15 spin-polarized electrons on Haldane's sphere at 2l = 26 with V₁, V₃ and V₅ repulsion

N = 15 spin-polarized electrons share the 27 orbitals of one Landau level on a sphere, a finite shell with l = 13. That is the value 2l = (5/3) N + 1 of Jain's ν = 3/5 state. With n_m the number of pairs of angular momentum 2l − m (m odd), and Haldane's pseudopotentials V_m as coefficients,
H = n₁ + 0.4 n₃ + 0.1 n₅.
Bound the ground-state energy E.

Bounds are rounded outwards (lower ones down, upper ones up), and the certificate's constant down. Gaps come from the printed numbers.

The 13 numbers n_m ≥ 0 sum to 105. Spread evenly over the pair states they give 22.17, the mean energy of all 1.7×10⁷ states. The occupations 110000011111111000000111110 of the L_z orbitals give E ≤ 18.80. An unrestricted determinant (0.5 s) gives E ≤ 18.55. The best vector in 332,578 occupation states (77 s) gives E ≤ 17.63. Gaps to the best upper bound are given as shares of the 4.54 gained below that mean.

Minimizing ⟨H⟩ over mean n_m, under conditions that every state obeys, bounds E from below. The rank-k density multipole has the square G_k = 15 + 2 Σ R_k(m) n_m ≥ 0, where the 6j symbol in R_k(m) = 27(−1)^m{13 13 26−m; 13 13 k} makes it a polynomial in x = (26 − m)(27 − m)/364 − 1: R₁ = x, R₂ = (1092 x² + 3 x − 364)/725. The twelve holes form h_m = n_m − (1/9) w_m ≥ 0 pairs in a channel of w_m states, so n₁ ≥ 17/3, n₃ ≥ 47/9, n₅ ≥ 43/9 and so on.
The G_k with k ≤ 1 leave the bound at the trivial 0.
With G₁ and G₂ alone, the minimum 6.43 has n₅ ≈ 64.36, n₇ ≈ 15.01 and n₂₅ ≈ 25.63, where R₂ ≈ −0.392, −0.499, 0.984 and G₁ = G₂ = 0. Dually, with rounded multipliers, every V_m ≥ 0.1017 + 0.3329 R₁ + 0.2332 R₂, and Σ R_k n_m ≥ −7.5, so E ≥ 105·0.1017 − 7.5·0.5661 ≥ 6.43.
With G₁, …, G₃ alone, the minimum 15.46 has n₁ ≈ 0.416, n₃ ≈ 31.39, n₅ ≈ 24.94 and n₁₅ ≈ 48.25, where R₃ ≈ 0.049, −0.433, −0.364, 0.314 and G₁ = G₂ = G₃ = 0. Dually, again with rounded multipliers, every V_m ≥ 0.2520 + 0.6274 R₁ + 0.5596 R₂ + 0.2795 R₃, so E ≥ 105·0.2520 − 7.5·1.4665 ≥ 15.46.
With G₁, …, G₄ alone, the minimum 15.97 has n₁ ≈ 12.40, n₅ ≈ 35.82, n₇ ≈ 17.81, n₁₅ ≈ 14.51 and n₁₇ ≈ 24.47, where R₄ ≈ −0.256, 0.111, 0.370, −0.430, −0.354 and G₁ = G₂ = G₃ = G₄ = 0.
With G₁, …, G₆ alone, the minimum 15.99 has n₁ ≈ 12.23, n₅ ≈ 37.60, n₇ ≈ 15.24, n₁₅ ≈ 21.19, n₁₇ ≈ 17.54 and n₂₅ ≈ 1.20, where R₆ ≈ −0.464, 0.119, −0.295, 0.096, −0.279, 0.885 and G₁ = G₂ = G₃ = G₄ = G₆ = 0.
Each row gives the bound, and the multipole that its minimum violates most, both from unrounded n_m.
conditions | E ≥ | gap | worst multipole | time
G_k, k ≤ 1 | 0.00 | 388% | G₂ = −86 | <1 ms
G_k, k ≤ 2 | 6.43 | 247% | G₃ = −84 | <1 ms
G_k, k ≤ 3 | 15.46 | 48% | G₄ = −42 | 1 ms
G_k, k ≤ 4 | 15.97 | 37% | G₇ = −26 | 2 ms
G_k, k ≤ 5 | 15.97 | 37% | G₇ = −26 | 2 ms
G_k, k ≤ 6 | 15.99 | 36% | G₇ = −32 | 2 ms
G_k, k ≤ 8 | 16.34 | 28% | G₁₄ = −8.8 | 3 ms
G_k, k ≤ 10 | 16.35 | 28% | G₁₄ = −8.4 | 7 ms
G_k, k ≤ 12 | 16.35 | 28% | G₁₄ = −8.4 | 8 ms
G_k, k ≤ 16 | 16.38 | 28% | G₁₇ = −4.8 | 10 ms
G_k, k ≤ 20 | 16.41 | 27% | G₂₄ = −3.5 | 10 ms
G_k, k ≤ 26 | 16.43 | 26% | all ≥ 0 | 20 ms
all G_k, holes | 16.50 | 25% | all ≥ 0 | 30 ms

A rounded certificate for the full linear program subtracts
0.3121 G₁ + 0.2858 G₂ + 0.1515 G₃ + 0.0196 G₄ + 0.0139 G₇ + 0.0016 G₁₄ + 0.0006 G₁₆ + 0.0077 G₂₄ + 0.0086 h₉ + 0.0076 h₂₁ + 0.0404 h₂₃ + 0.0768 h₂₅
from H, leaving the constant −11.79225 and pair energies ≥ 0.26949. So E ≥ 105·0.26949 − 11.79225 ≥ 16.50. The best trial state's excess of 1.13 over that sits, by unrounded values, in G₃ (34%), G₇ (18%), G₂ (16%), G₄ (10%), h₂₃ (5%) and h₉ (5%), with the other 12% in smaller terms.

For cubic O, O†O + OO† has no three-body part, so it constrains the n_m too. Its positivity for O = a†a†a† (T1: 35 blocks up to 5×5, 80 ms) gives 16.97 (gap 15%). Adding O = a†a†a (T2: 39 blocks up to 13×13, 0.1 s) gives 17.30 (gap 7.3%). In all, 17.30 ≤ E ≤ 17.63, with the lower bound from the run with T2, whose own certificate isn't printed.

The mean n_m for m ≤ 19 at each optimum, and the structure factor from all the unrounded n_m (uncertified):
m | x | spread evenly | linear program | + T1, T2 | best trial
1 | 0.79 | 15.26 | 9.12 | 8.73 | 8.67
3 | 0.52 | 14.06 | 12.19 | 17.85 | 18.95
5 | 0.27 | 12.86 | 25.18 | 14.38 | 13.75
7 | 0.04 | 11.67 | 12.02 | 13.10 | 10.85
9 | −0.16 | 10.47 | 3.89 | 9.56 | 10.12
11 | −0.34 | 9.27 | 5.63 | 8.18 | 9.68
13 | −0.50 | 8.08 | 7.96 | 7.68 | 8.88
15 | −0.64 | 6.88 | 9.80 | 7.78 | 7.44
17 | −0.75 | 5.68 | 10.60 | 6.90 | 5.84
19 | −0.85 | 4.49 | 6.28 | 5.07 | 4.41
G_k/15 for k = 1, …, 12, linear program: 0, 0, 0, 0, 2.42, 0.68, 0, 0.50, 0.60, 1.20, 0.76, 0.56.
+ T1, T2: 0.00, 0.02, 0.09, 0.42, 1.18, 0.85, 0.88, 0.84, 0.59, 0.43, 0.34, 0.33.
Best trial: 0.00, 0.04, 0.17, 0.37, 0.86, 1.18, 0.96, 0.77, 0.55, 0.41, 0.33, 0.30.

Adding ⟨H⟩ ≤ 17.63 and extremizing each quantity proves that every ground state has 7.68 ≤ ⟨n₁⟩ ≤ 11.69, 10.13 ≤ ⟨n₃⟩ ≤ 21.62, 4.46 ≤ ⟨G₆⟩ ≤ 28.46 and G₁ ≤ 1.21. As L(L + 1) = 182 G₁, its angular momentum is L ≤ 14, out of a possible 90.